Order of two Bloch levels at Γ in an orthorhombic lattice with space group Pna2₁

A particle in the infinite continuum has H = −∇² + V, with

V = C₁ + 1.5 C₂ + 0.8 C₃ + 1.5 C₄
C₁ = cos x cos y
C₂ = sin y sin z
C₃ = sin y cos z
C₄ = sin x cos y sin z

The coordinates are the phases bᵢ·r of the cell's reciprocal basis, so ∇² = ∂x² + 0.75∂y² + 1.25∂z², with energies in units of ħ²b₁²/2m. Reciprocal vectors G = (h, j, l) have integer entries, and |G|² = h² + 0.75j² + 1.25l².

At Bloch vector k = (0, 0, 0), sector A is even under (x, y, z) → (−x, −y, z + π), and odd under (−x + π, y + π, z + π). Sector B is even under (x + π, −y + π, z), and odd under (−x + π, y + π, z + π). Bound their lowest levels, E_A and E_B, and Δ = E_B − E_A.

Bounds are rounded outwards (lower ones down, upper ones up). Percentages, and bounds on Δ for this V, come from the printed numbers.

Term by term V ≥ −(1×1 + 1.5×1 + 0.8×1 + 1.5×1) = −4.8, and subdividing the cell proves V ≥ v = −2.42.

Sector A has symmetrized waves of kinetic energy 0.75, 1, 1.75, …, of which eleven are needed.

function | kinetic energy t | mean square
f₁ = cos y | 0.75 | 1/2
f₂ = cos x | 1 | 1/2
f₃ = sin x sin z | 2.25 | 1/4
f₄ = cos x sin y sin z | 3 | 1/8
f₅ = cos x sin y cos z | 3 | 1/8
f₆ = cos x cos 2y | 4 | 1/4
f₇ = sin 2y sin z | 4.25 | 1/4
f₈ = sin 2y cos z | 4.25 | 1/4
f₉ = cos 2x cos y | 4.75 | 1/4
f₁₀ = sin x cos 2y sin z | 5.25 | 1/8
f₁₁ = sin 2x cos y sin z | 6 | 1/8

C₁f₁ = (1/2) f₂ + (1/2) f₆
C₂f₁ = (1/2) f₇
C₃f₁ = (1/2) f₈
C₄f₁ = (1/2) f₃ + (1/2) f₁₀
Vf₁ = 0.5 f₂ + 0.75 f₃ + 0.5 f₆ + 0.75 f₇ + 0.4 f₈ + 0.75 f₁₀
C₁f₂ = (1/2) f₁ + (1/2) f₉
C₂f₂ = f₄
C₃f₂ = f₅
C₄f₂ = (1/2) f₁₁
Vf₂ = 0.5 f₁ + 1.5 f₄ + 0.8 f₅ + 0.5 f₉ + 0.75 f₁₁

So f₁ has energy θ = 0.75, and squared couplings (after normalization) w₂ = 0.5² = 0.25, w₃ = 0.75²/2 = 0.28125, w₆ = 0.5²/2 = 0.125, w₇ = 0.75²/2 = 0.28125, w₈ = 0.4²/2 = 0.08 and w₁₀ = 0.75²/4 = 0.140625. Orthogonal to f₁ and f₂, H ≥ t + v ≥ 1.75 − 2.42 = −0.67. So E = −0.68 is a lower bound if the Schur complement of H − E on f₁ and f₂ is nonnegative. Each other function lowers that by at most the product of its couplings over t + v − E, which leaves 1/2 × [[a, b], [b, c]], with
a = 1.43 − 0.28125/0.51 − 0.125/2.26 − 0.36125/2.51 − 0.140625/3.51 ≥ 0.639
c = 1.68 − 0.7225/1.26 − 0.125/3.01 − 0.140625/4.26 ≥ 1.032
b = 0.5
As a > 0 and ac ≥ b², E_A ≥ −0.68. From above, f₁ + u f₂ has energy (0.75 + u + u²)/(1 + u²), and u = −0.78 gives E_A ≤ 0.36.

Sector B starts at t = 0.75, 1.25, 1.25, …, of which twelve are needed.

function | t | mean square
g₁ = sin y | 0.75 | 1/2
g₂ = cos z | 1.25 | 1/2
g₃ = sin z | 1.25 | 1/2
g₄ = sin x cos y | 1.75 | 1/4
g₅ = cos x cos y sin z | 3 | 1/8
g₆ = cos x sin 2y | 4 | 1/4
g₇ = cos 2y cos z | 4.25 | 1/4
g₈ = cos 2y sin z | 4.25 | 1/4
g₉ = sin x sin 2y sin z | 5.25 | 1/8
g₁₀ = sin y sin 2z | 5.75 | 1/4
g₁₁ = sin y cos 2z | 5.75 | 1/4
g₁₂ = sin x cos y cos 2z | 6.75 | 1/8

C₁g₁ = (1/2) g₆
C₂g₁ = (1/2) g₃ − (1/2) g₈
C₃g₁ = (1/2) g₂ − (1/2) g₇
C₄g₁ = (1/2) g₉
Vg₁ = 0.4 g₂ + 0.75 g₃ + 0.5 g₆ − 0.4 g₇ − 0.75 g₈ + 0.75 g₉
C₁g₃ = g₅
C₂g₃ = (1/2) g₁ − (1/2) g₁₁
C₃g₃ = (1/2) g₁₀
C₄g₃ = (1/2) g₄ − (1/2) g₁₂
Vg₃ = 0.75 g₁ + 0.75 g₄ + g₅ + 0.4 g₁₀ − 0.75 g₁₁ − 0.75 g₁₂

Here θ = 0.75, and w₂ = 0.4² = 0.16, w₃ = 0.75² = 0.5625, w₆ = 0.5²/2 = 0.125, w₇ = 0.4²/2 = 0.08, w₈ = 0.75²/2 = 0.28125 and w₉ = 0.75²/4 = 0.140625. Keeping g₁ and g₃, with E = −1.28 below 1.25 − 2.42:
a = 2.03 − 0.16/0.11 − 0.125/2.86 − 0.36125/3.11 − 0.140625/4.11 ≥ 0.381
c = 2.53 − 0.28125/0.61 − 0.25/1.86 − 0.36125/4.61 − 0.140625/5.61 ≥ 1.831
b = 0.75
As a > 0 and ac ≥ b², E_B ≥ −1.28. From above, g₁ + u g₃ has energy (0.75 + 1.5 u + 1.25 u²)/(1 + u²), and u = −0.72 gives E_B ≤ 0.21.

So far −1.64 ≤ Δ ≤ 0.89, which leaves the order open. Now let P project on a sector's n functions of least kinetic energy, listed above or not. Ritz's upper bound ignores the rest. Schur's lower bound keeps the couplings to them, but lowers V to −2.42 among them. Aronszajn's lowers W = V + 2.42 ≥ 0 to WP(PWP)⁻¹PW, and also bounds the second level, which Temple's inequality needs.

sector | n | Ritz (upper) | Schur | Aronszajn | Temple | (upper − best lower)/splitting | time
A | 1 | 0.75 | −1.56 | −1.44 | no bound | 1599% | 4 ms
A | 3 | 0.36 | −0.74 | −0.43 | no bound | 577% | 4 ms
A | 7 | 0.16 | −0.08 | −0.05 | −0.82 | 153% | 4 ms
A | 19 | 0.047 | 0.033 | 0.034 | −0.041 | 9.5% | 5 ms
A | 46 | 0.03808 | 0.03755 | 0.03757 | 0.03096 | 0.37% | 9 ms
A | 108 | 0.0376412 | 0.0376392 | 0.0376392 | 0.0375894 | 0.0015% | 24 ms
B | 1 | 0.75 | −1.52 | −1.24 | no bound | 1453% | 4 ms
B | 3 | 0.12 | −0.88 | −0.73 | no bound | 621% | 4 ms
B | 8 | 0.00 | −0.17 | −0.15 | −0.61 | 110% | 4 ms
B | 19 | −0.087 | −0.105 | −0.104 | −0.178 | 12% | 5 ms
B | 42 | −0.09862 | −0.09942 | −0.09939 | −0.10709 | 0.56% | 8 ms
B | 93 | −0.0992831 | −0.0992871 | −0.0992870 | −0.0993586 | 0.0028% | 19 ms
B | 211 | −0.09928662 | −0.09928664 | −0.09928664 | −0.09928672 | 1.5×10⁻⁵% | 79 ms

Hence −0.13692784 ≤ Δ ≤ −0.13692582, and B is lower. Among all the levels at this k (uncertified), E_A is band 3 and E_B is band 2.

First-order perturbation theory gives Δ = 0, missing the splitting. Second order gives 0.75 − 0.25/0.25 − 0.28125/1.5 − 0.125/3.25 − 0.36125/3.5 − 0.140625/4.5 ≈ −0.610 for A, which is provably too low, by about 473% of |Δ|. For B it gives 0.75 − 0.7225/0.5 − 0.125/3.25 − 0.36125/3.5 − 0.140625/4.5 ≈ −0.868, which is provably too low, by about 561% of |Δ|.

With λV in place of V, the two unrounded second-order sums predict Δ ≈ −0.2575 λ².

λ | predicted | certified Δ
−1 | −0.258 | [−0.137, −0.136]
0.25 | −0.0161 | [−0.0165, −0.0164]
0.5 | −0.0644 | [−0.0564, −0.0563]
1 | −0.258 | [−0.137, −0.136]
2 | −1.03 | [−0.210, −0.209]
4 | −4.12 | [−0.181, −0.180]